An undecomino in the magnetic field B = 2

· ■ · ·
■ ■ ■ ■
■ ■ ■ ■
■ ■ · ·

These unit squares have the origin at the picture's lower left corner. Bound the lowest eigenvalue λ₁ of the continuum (−i∇ − A)², with curl A = B and hard walls.

Bounds, including that on |A|, are rounded outwards (lower ones down, upper ones up). Percentages come from the printed bounds.

The flux is 2×11/2π = 3.50 quanta. Take A = B(−0.5y + 0.9, 0.5x − 0.9).

hull corner | A/B | squared
(4, 1) | (0.4, 1.1) | 1.37
(4, 3) | (−0.6, 1.1) | 1.57
(2, 4) | (−1.1, 0.1) | 1.22
(1, 4) | (−1.1, −0.4) | 1.37
(0, 3) | (−0.6, −0.9) | 1.17
(0, 0) | (0.9, −0.9) | 1.62
(2, 0) | (0.9, 0.1) | 0.82

So |A| ≤ 1.28B, and by the triangle inequality no √λₙ moves faster than 1.28 per unit of B. If the bound so carried for level n exceeds Ritz value n − 1, Lehmann–Goerisch restores tight lower bounds below n. Each step thus spends at least one level. At B = 0, where Lehmann–Goerisch starts the chain from Liu's bound on a higher level, 2.4087 ≤ λ₁ ≤ 2.4090. Each row carries one bound to the next field, checks it against the Ritz value below it, and encloses λ₁ there.

at the old B | new B | carried bound | Ritz | λ₁
λ₃₃ ≥ 45.59 | 0.02 | (√45.59 − 0.0256)² ≥ 45.24 | λ₃₂ ≤ 44.46 | 2.408 to 2.410
λ₂₈ ≥ 41.13 | 0.04 | (√41.13 − 0.0256)² ≥ 40.80 | λ₂₇ ≤ 40.26 | 2.408 to 2.410
λ₂₇ ≥ 39.61 | 0.06 | (√39.61 − 0.0256)² ≥ 39.28 | λ₂₆ ≤ 38.57 | 2.409 to 2.410
λ₂₅ ≥ 37.92 | 0.2 | (√37.92 − 0.1792)² ≥ 35.74 | λ₂₄ ≤ 35.04 | 2.413 to 2.415
λ₂₄ ≥ 34.78 | 0.26 | (√34.78 − 0.0768)² ≥ 33.88 | λ₂₃ ≤ 33.18 | 2.417 to 2.418
λ₂₂ ≥ 32.28 | 0.3 | (√32.28 − 0.0512)² ≥ 31.70 | λ₂₁ ≤ 31.29 | 2.420 to 2.421
λ₂₁ ≥ 31.01 | 0.4 | (√31.01 − 0.128)² ≥ 29.60 | λ₂₀ ≤ 29.32 | 2.429 to 2.430
λ₁₉ ≥ 28.51 | 0.48 | (√28.51 − 0.1024)² ≥ 27.42 | λ₁₈ ≤ 26.99 | 2.438 to 2.440
λ₁₈ ≥ 26.85 | 0.58 | (√26.85 − 0.128)² ≥ 25.53 | λ₁₇ ≤ 25.23 | 2.452 to 2.453
λ₁₆ ≥ 24.61 | 0.66 | (√24.61 − 0.1024)² ≥ 23.60 | λ₁₅ ≤ 23.27 | 2.465 to 2.466
λ₁₅ ≥ 23.14 | 0.7 | (√23.14 − 0.0512)² ≥ 22.65 | λ₁₄ ≤ 22.26 | 2.472 to 2.473
λ₁₄ ≥ 22.16 | 0.82 | (√22.16 − 0.1536)² ≥ 20.73 | λ₁₃ ≤ 20.49 | 2.496 to 2.497
λ₁₃ ≥ 20.44 | 0.9 | (√20.44 − 0.1024)² ≥ 19.52 | λ₁₂ ≤ 19.32 | 2.513 to 2.515
λ₁₂ ≥ 19.24 | 1.06 | (√19.24 − 0.2048)² ≥ 17.48 | λ₁₁ ≤ 17.37 | 2.554 to 2.555
λ₁₁ ≥ 17.32 | 1.18 | (√17.32 − 0.1536)² ≥ 16.06 | λ₁₀ ≤ 15.92 | 2.588 to 2.589
λ₁₀ ≥ 15.84 | 1.26 | (√15.84 − 0.1024)² ≥ 15.03 | λ₉ ≤ 14.80 | 2.613 to 2.614
λ₉ ≥ 14.76 | 1.4 | (√14.76 − 0.1792)² ≥ 13.41 | λ₈ ≤ 13.24 | 2.660 to 2.662
λ₈ ≥ 13.18 | 1.48 | (√13.18 − 0.1024)² ≥ 12.44 | λ₇ ≤ 12.33 | 2.690 to 2.691
λ₇ ≥ 12.28 | 1.6 | (√12.28 − 0.1536)² ≥ 11.22 | λ₆ ≤ 11.07 | 2.736 to 2.737
λ₆ ≥ 11.04 | 1.78 | (√11.04 − 0.2304)² ≥ 9.562 | λ₅ ≤ 9.365 | 2.812 to 2.813
λ₅ ≥ 9.309 | 1.94 | (√9.309 − 0.2048)² ≥ 8.101 | λ₄ ≤ 7.965 | 2.885 to 2.887
λ₄ ≥ 7.948 | 2 | (√7.948 − 0.0768)² ≥ 7.520 | λ₃ ≤ 5.768 | 2.91499 to 2.91537

After 22 steps with 1381 quintic functions (9.5 s), 2.91499 ≤ λ₁ ≤ 2.91537, a width of 0.075% of the magnetic shift, which is about 2.91537 − 2.4087 = 0.50667. Also 4.237 ≤ λ₂ ≤ 4.239 and 5.766 ≤ λ₃ ≤ 5.768. The Landau bound λ₁ ≥ B reaches 69% of λ₁, and the diamagnetic bound, which is the field-free 2.4087, reaches 83%. Uncertified, the field-free state has the position covariance C ≈ [0.443, 0.082; 0.082, 0.265], so its shift B² det C/tr C ≈ 0.625 in the best linear gauge is 1.23 times the true one.